From DQG towards DQG+T1+T2, one inequality at a time: PCO, (7e, 6o)

The model geometry is linear, with these bond lengths in Å: C–O 1.16; C–P 1.66. H is the Coulomb Hamiltonian of 7 electrons in the 6 natural orbitals of a ²B₁ CASSCF/cc-pVDZ solution, with 11 inner orbitals (9 a₁, 1 b₁, 1 b₂) kept full. This finite model is defined by its integrals in double precision, and its lower bounds say nothing about the continuum.

Orbitals (C2v labels; main atomic weights):
1 (b₂): π(C–P); P 3p 54%, C 2p 40%
2 (b₂): mixed π; O 2p 74%, P 3p 21%
3 (b₁): π(C–O); O 2p 63%, C 2p 34%
4 (b₁): mixed π; P 3p 79%, O 2p 12%
5 (b₂): π*(C–O, C–P); C 2p 54%, P 3p 23%
6 (b₁): π*(C–O, C–P); C 2p 55%, O 2p 22%

The determinant Φ with occupations |222100⟩ and unpaired spins up lies at −453.4272 hartree. E is H's lowest doublet eigenvalue, in millihartree (mEh) from there, and −E will be called the correlation energy. Starting from the DQG lower bound, how much does each short violated inequality of type T1 or T2 buy?

Energy bounds are rounded outwards (lower ones down, upper ones up). The gaps and percentages that follow come from the printed numbers.

⟨H⟩ is linear in the one- and two-electron density matrices (the moments), so its minimum under conditions that every state obeys is a lower bound, here certified in interval arithmetic. The minimizing moments are called the optimum. With annihilators a, occupations n = a†a and their total N, ⟨B†B⟩ ≥ 0 for any linear combination B of monomials aa (D), a†a† (Q) or a†a (G). For aaa (T1) or a†aa (T2), the three-electron terms cancel in ⟨B†B + BB†⟩ ≥ 0. With S_z = S = 1/2, the sum rules are ⟨X(N↑ − 4)⟩ = ⟨X(N↓ − 3)⟩ = ⟨XS₊⟩ = 0 for X = 1 or a†a.

Full CI (105 ²B₁ functions) gives a state Ψ with the leading weights |222100⟩ 0.937, |211111⟩ 0.011, |220102⟩ 0.011, |202120⟩ 0.0096, |211210⟩ 0.0053, |022120⟩ 0.0047 and occupations 1.983, 1.956, 1.945, 1.002, 0.061, 0.053. Another doublet lies only about 3.6 mEh higher, so an optimum may resemble a mixture of states more than Ψ. Ψ proves E ≤ −83.335 and is numerically exact, so a lower bound's gap to that is its own slack. DQG gives E ≥ −96.07, a gap of 15% of the correlation energy, and DQG+T1+T2 gives E ≥ −84.072 (0.88%, in 2.3 s). Each step below finds a few monomials that expose a violation in the last optimum, imposes the condition on all their combinations (a small block of its matrix), and minimizes again. Progress is given as a share of the way from DQG to DQG+T1+T2. Moments are uncertified, and those of the DQG optimum include the occupations 1.751, 1.775, 1.942, 1.378, 0.076, 0.077.

Step 1. The optimum violates T1 on orbitals 3 [π(C–O)], 4 [mixed π] and 6 [π*(C–O, C–P)]. For B = a₆↓a₄↓a₃↓ (braces are anticommutators), {B†, B} = n₃↓n₄↓n₆↓ + (1−n₃↓)(1−n₄↓)(1−n₆↓) = 1 − n₃↓ − n₄↓ − n₆↓ + n₃↓n₄↓ + n₃↓n₆↓ + n₄↓n₆↓ has the rounded mean 0.000 in Ψ, but −0.013 in that optimum. Then E ≥ −95.43, up by 0.64, and 5.3% of the way.

Step 2. The optimum violates T2 on orbitals 2, 4 [mixed π] and 5 [π*(C–O, C–P)]. For B = a†₄↓a₅↑a₂↑, {B†, B} = n₂↑(1−n₄↓)n₅↑ + (1−n₂↑)n₄↓(1−n₅↑) = n₄↓ − n₂↑n₄↓ + n₂↑n₅↑ − n₄↓n₅↑ has the mean 0.008 in Ψ, but −0.009 in that optimum. Then E ≥ −95.31, up by 0.12, and 6.3% of the way.

Step 3. The optimum violates T1 on orbitals 1 [π(C–P)], 2 [mixed π], 3 [π(C–O)], 4 [mixed π] and 5, 6 [π*(C–O, C–P)]. Take B₁ = a₆↓a₂↓a₁↓, B₂ = a₅↓a₃↓a₁↓ and B₃ = a₅↓a₄↓a₂↓.
rounded mean of | Ψ | after step 2
{B₁†, B₁} = n₁↓n₂↓n₆↓ + (1−n₁↓)(1−n₂↓)(1−n₆↓) = 1 − n₁↓ − n₂↓ − n₆↓ + n₁↓n₂↓ + n₁↓n₆↓ + n₂↓n₆↓ | 0.0166 | 0.0282
{B₂†, B₂} = n₁↓n₃↓n₅↓ + (1−n₁↓)(1−n₃↓)(1−n₅↓) | 0.0157 | 0.0077
{B₃†, B₃} = n₂↓n₄↓n₅↓ + (1−n₂↓)(1−n₄↓)(1−n₅↓) | 0.0005 | 0.0020
{B₁†, B₂} = [n₁↓ + (1−n₁↓)]a†₂↓a†₆↓a₅↓a₃↓ = a†₂↓a†₆↓a₅↓a₃↓ | 0.0127 | 0.0163
{B₁†, B₃} = −[n₂↓ + (1−n₂↓)]a†₁↓a†₆↓a₅↓a₄↓ = −a†₁↓a†₆↓a₅↓a₄↓ | −0.0003 | −0.0079
{B₂†, B₃} = [n₅↓ + (1−n₅↓)]a†₁↓a†₃↓a₄↓a₂↓ = a†₁↓a†₃↓a₄↓a₂↓ | 0.0004 | 0.0025
For B = B₁ − B₂ + B₃, the last column gives ⟨B†B + BB†⟩ = 0.0282 + 0.0077 + 0.0020 − 2×0.0163 − 2×0.0079 − 2×0.0025 = −0.0155, against 0.0060 in Ψ. Then E ≥ −95.19, up by 0.12, and 7.3% of the way.

Step 4. The optimum violates T1 on orbitals 2 [mixed π], 3 [π(C–O)], 4 [mixed π] and 5 [π*(C–O, C–P)]. Take B₁ = a₅↓a₄↓a₂↓ and B₂ = a₅↓a₃↓a₂↓.
rounded mean of | Ψ | after step 3
{B₁†, B₁} = n₂↓n₄↓n₅↓ + (1−n₂↓)(1−n₄↓)(1−n₅↓) = 1 − n₂↓ − n₄↓ − n₅↓ + n₂↓n₄↓ + n₂↓n₅↓ + n₄↓n₅↓ | 0.0005 | 0.0033
{B₂†, B₂} = n₂↓n₃↓n₅↓ + (1−n₂↓)(1−n₃↓)(1−n₅↓) | 0.0073 | 0.0006
{B₁†, B₂} = [n₂↓n₅↓ − (1−n₂↓)(1−n₅↓)]a†₄↓a₃↓ = −(1 − n₂↓ − n₅↓)a†₄↓a₃↓ | 0.0007 | −0.0047
In the last column the cross term's size exceeds the Cauchy–Schwarz limit √(0.0033×0.0006) = 0.0014. For B = B₁ + B₂, ⟨B†B + BB†⟩ = 0.0033 + 0.0006 − 2×0.0047 = −0.0055, against 0.0092 in Ψ. Then E ≥ −95.16, up by 0.03, and 7.6% of the way.

Step 5. The optimum violates T2 on orbitals 2 [mixed π] and 5, 6 [π*(C–O, C–P)]. Take B₁ = a†₂↓a₆↑a₂↑ and B₂ = a†₅↓a₆↑a₅↑.
rounded mean of | Ψ | after step 4
{B₁†, B₁} = n₂↑(1−n₂↓)n₆↑ + (1−n₂↑)n₂↓(1−n₆↑) = n₂↓ − n₂↑n₂↓ + n₂↑n₆↑ − n₂↓n₆↑ | 0.0131 | 0.0252
{B₂†, B₂} = n₅↑(1−n₅↓)n₆↑ + (1−n₅↑)n₅↓(1−n₆↑) | 0.0103 | −0.0002
{B₁†, B₂} = [n₆↑ + (1−n₆↑)]a†₂↑a†₅↓a₅↑a₂↓ = a†₂↑a†₅↓a₅↑a₂↓ | −0.0102 | −0.0091
The last column's −0.0002 for B₂ is already impossible, and the cross term makes it worse. For B = B₁ + 2B₂, ⟨B†B + BB†⟩ = 0.0252 − 4×0.0002 − 4×0.0091 = −0.0120, against 0.0135 in Ψ. Then E ≥ −95.12, up by 0.04, and 7.9% of the way.

Step 6. The optimum violates T1 on orbitals 2 [mixed π], 3 [π(C–O)], 4 [mixed π] and 5, 6 [π*(C–O, C–P)]. Take B₁ = a₅↓a₃↓a₂↓ and B₂ = a₆↓a₄↓a₃↓.
rounded mean of | Ψ | after step 5
{B₁†, B₁} = n₂↓n₃↓n₅↓ + (1−n₂↓)(1−n₃↓)(1−n₅↓) = 1 − n₂↓ − n₃↓ − n₅↓ + n₂↓n₃↓ + n₂↓n₅↓ + n₃↓n₅↓ | 0.0073 | 0.0021
{B₂†, B₂} = n₃↓n₄↓n₆↓ + (1−n₃↓)(1−n₄↓)(1−n₆↓) | 0.0004 | 0.0000
{B₁†, B₂} = −[n₃↓ + (1−n₃↓)]a†₂↓a†₅↓a₆↓a₄↓ = −a†₂↓a†₅↓a₆↓a₄↓ | 0.0001 | 0.0039
In the last column B₂ has a mean square of about zero, which by Cauchy–Schwarz leaves no room for such a cross term. For B = B₁ − B₂, ⟨B†B + BB†⟩ = 0.0021 + 0.0000 − 2×0.0039 = −0.0057, against 0.0075 in Ψ. Then E ≥ −95.10, up by 0.02, and 8.1% of the way.

Step 7. The optimum violates T1 on orbitals 3 [π(C–O)], 4 [mixed π] and 6 [π*(C–O, C–P)]. Take B₁ = a₄↓a₄↑a₃↓ and B₂ = a₆↓a₆↑a₃↓.
rounded mean of | Ψ | after step 6
{B₁†, B₁} = n₃↓n₄↑n₄↓ + (1−n₃↓)(1−n₄↑)(1−n₄↓) = 1 − n₃↓ − n₄↑ − n₄↓ + n₃↓n₄↑ + n₃↓n₄↓ + n₄↑n₄↓ | 0.0009 | 0.3510
{B₂†, B₂} = n₃↓n₆↑n₆↓ + (1−n₃↓)(1−n₆↑)(1−n₆↓) | 0.0058 | 0.0035
{B₁†, B₂} = [n₃↓ + (1−n₃↓)]a†₄↑a†₄↓a₆↓a₆↑ = a†₄↑a†₄↓a₆↓a₆↑ | −0.0002 | −0.0464
In the last column the cross term's size exceeds the Cauchy–Schwarz limit √(0.3510×0.0035) = 0.0350. For B = B₁ + 6B₂, ⟨B†B + BB†⟩ = 0.3510 + 36×0.0035 − 12×0.0464 = −0.0798, against 0.2073 in Ψ. Then E ≥ −95.05, up by 0.05, and 8.5% of the way.

Step 8. The optimum violates T1 on orbitals 1 [π(C–P)], 2 [mixed π], 3 [π(C–O)], 4 [mixed π] and 5, 6 [π*(C–O, C–P)]. Take B₁ = a₆↓a₂↓a₁↓, B₂ = a₅↓a₃↓a₁↓ and B₃ = a₆↓a₄↓a₃↓.
rounded mean of | Ψ | after step 7
{B₁†, B₁} = n₁↓n₂↓n₆↓ + (1−n₁↓)(1−n₂↓)(1−n₆↓) = 1 − n₁↓ − n₂↓ − n₆↓ + n₁↓n₂↓ + n₁↓n₆↓ + n₂↓n₆↓ | 0.0166 | 0.0266
{B₂†, B₂} = n₁↓n₃↓n₅↓ + (1−n₁↓)(1−n₃↓)(1−n₅↓) | 0.0157 | 0.0104
{B₃†, B₃} = n₃↓n₄↓n₆↓ + (1−n₃↓)(1−n₄↓)(1−n₆↓) | 0.0004 | 0.0000
{B₁†, B₂} = [n₁↓ + (1−n₁↓)]a†₂↓a†₆↓a₅↓a₃↓ = a†₂↓a†₆↓a₅↓a₃↓ | 0.0127 | 0.0151
{B₁†, B₃} = [n₆↓ + (1−n₆↓)]a†₁↓a†₂↓a₄↓a₃↓ = a†₁↓a†₂↓a₄↓a₃↓ | −0.0002 | 0.0033
{B₂†, B₃} = −[n₃↓ + (1−n₃↓)]a†₁↓a†₅↓a₆↓a₄↓ = −a†₁↓a†₅↓a₆↓a₄↓ | −0.0001 | −0.0032
For B = B₁ − B₂ − 2B₃, the last column gives ⟨B†B + BB†⟩ = 0.0266 + 0.0104 + 4×0.0000 − 2×0.0151 − 4×0.0033 − 4×0.0032 = −0.0192, against 0.0089 in Ψ. Then E ≥ −95.02, up by 0.03, and 8.8% of the way.

Some later steps, taken in the same way:
step | type | the block's lowest eigenvalue | E ≥ | of the way | gap over −E
10 | T1 | −0.0021 | −94.94 | 9.4% | 14%
15 | T1 | −0.0030 | −94.73 | 11% | 14%
20 | T1 | −0.0025 | −94.58 | 12% | 13%
30 | T1 | −0.0019 | −94.09 | 17% | 13%
40 | T2 | −0.0026 | −93.83 | 19% | 13%

At step 10, withdrawing the block of step 1, 2, 3, 4, 5, 6, 7 or 8 would cost under 0.01, 0.01, 0.11, 0.04, 0.05, 0.01, 0.03 or 0.05 mEh. After step 40, the whole matrices still have an eigenvalue of −0.011 in T1 and −0.016 in T2.